Weighted clusters for the spin-1/2 Heisenberg model on a 1/4-depleted square lattice, J = (1, 0.4)

Spins 1/2 sit on an infinite square lattice with 1/4 of its sites removed. Its 2D cell has six sites (A1, A2, B1, B2, C1, C2), and B1(0,−1) is B1 shifted by (0,−1) cells. Each cell's eight bonds form two symmetry classes:
class 1, J₁ = 1: A1–B1, A1–B2, A2–B1(0,−1), A2–B2(−1,−1) (making chains)
class 2, J₂ = 0.4: A1–C1, A1–C2, A2–C1, A2–C2 (making squares)
H = Σ J Sᵢ·Sⱼ counts each bond once, with ħ = 1. Bound the ground-state energy per site, e.

Bounds are rounded outwards (lower ones down, upper ones up). Unless stated otherwise, gaps and percentages come from the printed numbers.

Let c₁, c₂ be the means of ⟨S·S⟩ over each class. Then e = (2/3)c₁ + (4/15)c₂. Adding angular momenta shows 2c₁ ≥ −1 on a two-arm star (A1, B1, B2) and 2c₁ + c₂ ≥ −5/4 on a three-arm star (A1, B1, B2, C1). Multiplying by 1/15 and 4/15 and summing gives e ≥ −0.4000.

Any state bounds e from above. These repeat a unit along the given cell vectors, perhaps with commuting or disjoint gates on top, so that interval arithmetic can evaluate them on the infinite lattice.
optimized unit | repeated by | e ≤
six unentangled spins | (1,0) (0,1) | −0.2333
six spins with 8 commuting gates exp(−iθSᶻSᶻ), one a bond, in local axes | (1,0) (0,1) | −0.3335
one 14-site and one 10-site cluster | (2,0) (1,2) | −0.3281
two 12-site clusters joined by six 4-site gates | (2,0) (0,2) | −0.3455

For Anderson's cluster bound, spread one cell's total couplings, 4 for c₁ and 1.6 for c₂, over the matching terms in a cluster, to make an operator W. Averaged over its symmetry copies, ⟨W⟩ = 6e in the ground state, so e ≥ λ/6 for its lowest eigenvalue λ. The weights can be tuned, and other terms added with weights that cancel over equivalent places, since neither changes that average. These are six of 49 clusters tried with tuned weights, each the best trade-off of bound and simplicity in its size range, except III, picked as a weaker contrast:
I, A1 with its four neighbours: A1, B1, B2, C1, C2
II, a class-1 bond with its four neighbours and two further sites: A1, B1, B2, C1, A2(0,1), C2, B2(−1,0), C2(0,1)
III, a class-2 square with its four neighbours: A1, C1, A2, C2, B1, B2, B1(0,−1), B2(−1,−1)
IV, B1 with its two neighbours and eight further sites: B1, A1, A2(0,1), B2, B2(−1,0), C1, C2(0,1), C2, C1(0,1), A1(−1,0), A2(1,1)
V, B1 with its two neighbours and ten further sites: B1, A1, A2(0,1), B2, B2(−1,0), C1, C2(0,1), C2, C1(0,1), A1(−1,0), A2(1,1), B1(1,0), B1(−1,0)
VI, a class-2 square with its four neighbours and eight further sites: A1, C1, A2, C2, B1, B2, B1(0,−1), B2(−1,−1), A1(0,−1), A2(0,1), A1(−1,−1), A2(1,1), B1(1,0), B2(−1,0), B2(0,−1), B1(−1,−1)

The table has certified lower bounds on e, with the number of free weights in brackets. The gap is from a row's best bound to the best trial state's energy, relative to that energy's magnitude, 0.3455.
cluster | sites | bonds by class | equal weights | tuned weights | added pair terms | added four-site terms | gap | seconds
I | 5 | 2+2 | −0.3755 | none free | none free | none free | 8.7% | <0.1
II | 8 | 4+3 | −0.3702 | −0.3630 (5) | −0.3563 (13) | −0.3560 (67) | 3.0% | 0.5
III | 8 | 4+4 | −0.3748 | none free | none free | none free | 8.5% | 0.1
IV | 11 | 6+4 | −0.3909 | −0.3565 (3) | −0.3517 (9) | −0.3513 (57) | 1.7% | 1
V | 13 | 8+4 | −0.3781 | −0.3544 (4) | −0.3506 (16) | not run | 1.5% | 2
VI | 16 | 12+4 | −0.3900 | −0.3590 (2) | −0.3548 (6) | not run | 2.7% | 23
On V, tuned weights close 73% of the gap from −0.3781 and added pair terms 12%. The 13 sites of V beat the 16 of VI by 0.0042.

Number the sites of V from 1 to 13. Each row's terms share its weight evenly.
for | terms | equal weight | mean in a ground state of that W | tuned weight
c₁ | 1–2, 1–3 | 1 | −0.357 | 2.01
c₁ | 2–4, 3–5 | 1 | −0.347 | 1.51
c₁ | 4–11, 5–10 | 1 | −0.385 | 0.36
c₁ | 10–13, 11–12 | 1 | −0.586 | 0.12
c₂ | 2–6, 3–7 | 0.8 | −0.371 | 0.8
c₂ | 2–8, 3–9 | 0.8 | −0.371 | 0.8
Equal weights let c₁ be −0.586 on 10–13 but −0.347 on the equivalent 2–4. Tuning gives these two terms the weights 0.060 and 0.76, and both means become −0.417 in a mixture of the tuned W's lowest states. For total Sᶻ = 1/2, 3/2, 5/2, 7/2, 9/2, W's lowest levels are −2.1259, −2.1259, −2.1259, −1.9989, −1.8503, and no other sector goes below the least of them. With these rounded weights, interval Cholesky factorization proves W ≥ −2.1259, so e ≥ −0.3544.

That optimum still tells apart operators that the lattice makes equivalent. Added terms equalize the sets (a), (b) and (c) in turn, each the best of up to four tried, using four of the twelve further free weights.
set | added terms | mean just before its turn | weight
(a) | S·S on 2–9, 3–8 | −0.171 | 0.1
(a) | S·S on 6–11, 7–10 | −0.269 | −0.1
(b) | S·S on 2–7, 3–6 | −0.172 | 0.1
(b) | S·S on 8–11, 9–10 | −0.280 | −0.1
(c) | S·S on 1–10, 1–11 | −0.210 | −0.23
(c) | S·S on 2–5, 3–4 | −0.171 | 0.06
(c) | S·S on 2–12, 3–13 | −0.149 | 0.17
The six earlier weights are now 1.94, 1.7, 0.35, 0.01, 0.8, 0.8. With this rounding, W ≥ −2.1079, so e ≥ −0.3514, a gain of 0.003. With unrounded weights, the three steps bring 30%, 33% and 37% of the gain. The table's −0.3506 comes from a separate certificate, with all 16 free weights tuned to seven decimals.

The best lower bound is the table's entry for V with added pair terms, whose certificate isn't printed. So −0.3506 ≤ e ≤ −0.3455, which is 0.1122 to 0.1173 below the unentangled state's −0.2333. Quantum Monte Carlo on 864 sites at temperature 1/40 gives an uncertified −0.3472 ± 0.0001, 67% of the way from the lower bound to the upper.
uncertified mean | optimum of cluster V | best trial state | difference × coefficient in e
c₁ | −0.4149 | −0.4084 | 0.0043
c₂ | −0.2773 | −0.2748 | 0.0007
The last column adds up to 0.0050, which differs from cluster V's gap of 0.0051 owing to rounding.

Retuning cluster V, without added terms, at other values of J₂ gives these bounds, beside its uncertified means:
J₂ | e ≥ | c₁ | c₂
−0.2 | −0.3173 | −0.44 | 0.16
0 | −0.3011 | −0.45 | −0.04
0.2 | −0.3204 | −0.44 | −0.22
0.6 | −0.3959 | −0.39 | −0.33
0.8 | −0.4427 | −0.37 | −0.37
1.2 | −0.5472 | −0.33 | −0.41
Used as a trial state at another J₂, the original ground state has energy e + ((2/3)c₂)(J₂ − 0.4), which can't be below that row's bound. Since e ≤ −0.3455, J₂ = 0.8 gives c₂ ≥ (−0.4427 + 0.3455)/(4/15) ≥ −0.365 and J₂ = 0.2 gives c₂ ≤ (−0.3204 + 0.3455)/(−2/15) ≤ −0.188.